Ground-state bootstrap of two coupled Kerr oscillators with two-photon driving

Bosonic modes a and b have, with no cut-off on the number of quanta,
  H = a†²a² − 4a†a + 2b†²b² − (b†² + b²) − 0.5(a†b + b†a).
Bound its lowest eigenvalue E₀ on both sides.

Bounds, including derived ones, are rounded outwards (lower ones down, upper ones up). Widths and growth factors come from the printed numbers, and keep two significant digits.

Means are taken in a ground state, averaged over (a, b) → (−a, −b) and complex conjugation, so they are real. The equations of motion are
  [a, H] = 2a†a² − 4a − 0.5b
  [b, H] = 4b†b² − 0.5a − 2b†
Stationarity, ⟨[O, H]⟩ = 0, gives
  O = a²: 4⟨a†a³⟩ − 6⟨a²⟩ − ⟨ab⟩ = 0
  O = a†b: −2⟨a†b†a²⟩ + 4⟨b†²ab⟩ − 0.5⟨a†a⟩ − 2⟨ab⟩ + 4⟨b†a⟩ + 0.5⟨b†b⟩ = 0
  O = ab: 2⟨a†a²b⟩ + 4⟨b†ab²⟩ − 0.5⟨a²⟩ − 4⟨ab⟩ − 2⟨b†a⟩ − 0.5⟨b²⟩ = 0
  O = b²: 8⟨b†b³⟩ − ⟨ab⟩ + 4⟨b²⟩ − 4⟨b†b⟩ − 2 = 0
No operator lowers the ground energy, so ⟨O†[H, O]⟩ ≥ 0:
  O = a: −2⟨a†²a²⟩ + 4⟨a†a⟩ + 0.5⟨b†a⟩ ≥ 0
  O = a†: 2⟨a†²a²⟩ − 0.5⟨b†a⟩ − 4 ≥ 0
  O = b: −4⟨b†²b²⟩ + 0.5⟨b†a⟩ + 2⟨b²⟩ ≥ 0
  O = b†: 4⟨b†²b²⟩ − 0.5⟨b†a⟩ − 2⟨b²⟩ + 8⟨b†b⟩ ≥ 0
  O = a†a: 0.5⟨b†a⟩ ≥ 0
  O = a†b: 2⟨a†²b†a²b⟩ − 4⟨a†b†²ab²⟩ + 0.5⟨a†b†a²⟩ + 2⟨a†ab²⟩ − 0.5⟨b†²ab⟩ − 4⟨b†²b²⟩ + 0.5⟨b†a⟩ + 2⟨b²⟩ − 4⟨b†b⟩ ≥ 0

For a short certificate, H equals −8.7 + Σ v†Gv, where the positive pivots of G's Gaussian elimination show that it is a sum of squares:
  v = (b², b†b, a†a, 1), G = [1.55, 0, 0, −1; 0, 0.45, 0, −0.585; 0, 0, 1, −2.675; −1, −0.585, −2.675, 8.7], pivots ≈ 1.6, 0.45, 1.0, 0.14
    v†Gv = a†²a² + 2b†²b² − 4.35a†a − (b†² + b²) − 0.72b†b + 8.7
  v = (b, a), G = [0.72, −0.5; −0.5, 0.35], pivots ≈ 0.72, 0.0028
    v†Gv = 0.35a†a − 0.5(a†b + b†a) + 0.72b†b
So E₀ ≥ −8.7.

By themselves, squares O†O with O above degree 2 add nothing, since their leading terms can't cancel. They count in the rows that impose both ⟨O†O⟩ ≥ 0 and ⟨O†[H, O]⟩ ≥ 0. The table has the least and greatest ⟨H⟩ that the constraints allow, for all O up to a degree, from exactly checked semidefinite duals. The width between them is relative to 1.91, the best upper bound's gain over the best coherent state, whose energy is about −5.625.

constraints | free moments | lower | upper | width | seconds
squares only | 25 | −7.66 | none | — | 0.04
both, degree 2 | 35 | −7.66 | −2.54 | 2.7 | 0.1
both, degree 3 | 76 | −7.583 | −7.27 | 0.16 | 0.9
both, degree 4 | 138 | −7.53612 | −7.459 | 0.040 | 7
both, degree 5 | 225 | −7.53544704 | −7.53544703 | 5.2×10⁻⁹ | 82

A trial state with 30 oscillator states a mode gives E₀ ≤ −7.53544703. With constraints left out at degree 4, each bound's distance from the opposite end of the best interval, [−7.53544704, −7.53544703], grows by the factor in brackets:

restriction | lower | upper
O above degree 2 only annihilates | −7.633 (×140) | −3.16 (×57)
O above degree 2 has at most one creation operator | −7.571 (×53) | −5.24 (×30)
no O above degree 2 mixes modes | −7.602 (×99) | −6.94 (×7.8)
⟨O†[H, O]⟩ ≥ 0 only to degree 3, stationarity kept | −7.53618 (×1.1) | −7.458 (×1.0)
⟨O†O⟩ only to degree 3 | −7.577 (×62) | −7.42 (×1.5)

With ⟨H⟩ at most the trial state's energy, the constraints bound other means, beside uncertified values.

mean of | certified at degree 4 | an optimum with squares only
a†a | [2.491, 2.502] | 2.60
b†b | [0.744, 0.760] | 0.85
a†²a² | [4.033, 4.079] | 4.41
a†² + a² | [1.0908, 1.0991] | 1.08
a†b + b†a | [2.309, 2.323] | 2.44
a†b† + ab | [1.5004, 1.5092] | 1.56
a†b†ab | [1.647, 1.697] | 2.07

The best coherent state, rounded to a = 1.5 and b = 0.8, gives E₀ ≤ −5.598. On the Fock states |2, 1⟩, |2, 3⟩, |3, 0⟩, |3, 2⟩, |4, 1⟩,
  H = [−6, −√6, −0.5√3, 0, 0; −√6, 6, 0, −1.5, 0; −0.5√3, 0, −6, −√2, 0; 0, −1.5, −√2, −2, −√2; 0, 0, 0, −√2, −4],
and the vector (1, 0.22, 0.98, 0.36, 0.15) gives E₀ ≤ −7.39. The ratio ⟨a†²a²⟩/⟨a†a⟩² is in [0.644, 0.658], so the number distribution is narrower than Poisson's. The covariance of a†a and b†b is negative, in [−0.255, −0.156].